Bounds along a uniform stretch of LiHeH⁴⁺ (line)

Two electrons move in the continuum around fixed nuclei: Li, He and H lie on a line in that order, with spacing R. In atomic units Ĥ = h₁ + h₂ + 1/r₁₂ + 9.5/R, with h = −∇²/2 − 3/r_Li − 2/r_He − 1/r_H, and the last term of Ĥ is the Coulomb energy among the centres. The point group is C∞v, of whose rotations about the z axis only multiples of 45° are used to sort the states. Enclose the lowest singlet and triplet at R = 0.8, 1.25 and 2, and the two-electron levels between those sizes.

Bounds are rounded outwards (lower ones down, upper ones up), with a²L rounded down and the tangents' coefficients up. Gaps come from the printed numbers.

Certified lower bounds on the lowest few levels of h are:

R | 1σ | 2σ | 3σ | 1π
0.8 | −7.966 | −5.213 | −2.941 | −3.366
1.25 | −6.610 | −4.783 | −2.713 | −2.878
2 | −5.763 | −3.994 | −2.372 | −2.357

The electrons' repulsion is positive, so filling those levels gives a lower bound, called bare. Bazley's bound restores part of the repulsion, by the Cauchy–Schwarz inequality 1/r₁₂ ≥ (Q r₁₂ Q)⁻¹ on a set Q of orbital pairs. Correlated Gaussians give the upper bound. If that lies below Bazley's bound ρ on the next level of the same symmetry (or a later one, if several are treated together), their residual, weighted by the inverse kinetic energy, gives a third lower bound (Temple and Lehmann). The lowest singlet has no node and so is totally symmetric, while for other spins the lower bounds are taken over every symmetry and Gaussians are tried in the likeliest. The leading configurations' weights are uncertified. These first tables omit the Coulomb energy among the centres, and give in brackets the gap to the upper bound as a share of the trial function's mean electron repulsion W.

R | lowest singlet found | W | bare | Bazley | ρ | best enclosure
0.8 | ¹Σ⁺ (1σ)² 97% | 1.528 | −15.932 | −14.385 (7.2%) | −11.829 | [−14.2748669, −14.2748393] (0.0018%)
1.25 | ¹Σ⁺ (1σ)² 91%, 1σ 2σ 6% | 1.339 | −13.220 | −11.777 (7.9%) | −10.362 | [−11.6717761, −11.6717365] (0.0030%)
2 | ¹Σ⁺ (1σ)² 91%, 1σ 2σ 6% | 1.457 | −11.526 | −9.988 (9.5%) | −9.191 | [−9.8494515, −9.8494161] (0.0024%)

R | lowest triplet found | W | bare | Bazley | ρ | best enclosure
0.8 | ³Σ⁺ 1σ 2σ 99% | 0.913 | −13.179 | −12.255 (2.6%) | −10.227 | [−12.2317761, −12.2317111] (0.0071%)
1.25 | ³Σ⁺ 1σ 2σ 99% | 0.729 | −11.393 | −10.657 (2.7%) | −8.809 | [−10.6376956, −10.6376550] (0.0056%)
2 | ³Σ⁺ 1σ 2σ over 99% | 0.507 | −9.757 | −9.242 (1.0%) | −7.71 | [−9.2369606, −9.2369377] (0.0045%)

R | triplet − singlet with Bazley's bounds | with the best
0.8 | [2.0198393, 2.1532889] | [2.0430632, 2.0431558]
1.25 | [1.0147365, 1.1393450] | [1.0340409, 1.0341211]
2 | [0.6074161, 0.7510623] | [0.6124555, 0.6125138]

Scaling lengths by R turns R²Ĥ into a kinetic energy plus R times a fixed potential, so for the total energy R²E is concave. At each size a, adding the centres' unrounded energy gives totals L ≤ E ≤ U. Chords of a²L bound R²E from below, and the trial function, of kinetic energy T, gives the tangent a²T + a(U − T)R from above. U is raised by 0.0001, which covers the rounding of T for R ≥ a/2.

a | singlet [L, U] | T | a²L | tangent | halfway to the next size
0.8 | [−2.3999, −2.3997] | 7.6125 | −1.5360 | 4.8720 − 8.0097R | E(1.025) ∈ [−3.76, −3.17]
1.25 | [−4.0718, −4.0716] | 6.7519 | −6.3622 | 10.5499 − 13.5293R | E(1.625) ∈ [−5.07, −4.33]
2 | [−5.0995, −5.0993] | 6.9912 | −20.3980 | 27.9648 − 24.1810R | —

a | triplet [L, U] | T | a²L | tangent | halfway to the next size
0.8 | [−0.3568, −0.3566] | 8.4360 | −0.2284 | 5.3991 − 7.0340R | E(1.025) ∈ [−2.37, −1.74]
1.25 | [−3.0377, −3.0375] | 7.3248 | −4.7465 | 11.4450 − 12.9528R | E(1.625) ∈ [−4.30, −3.63]
2 | [−4.4870, −4.4868] | 6.6338 | −17.9480 | 26.5352 − 22.2412R | —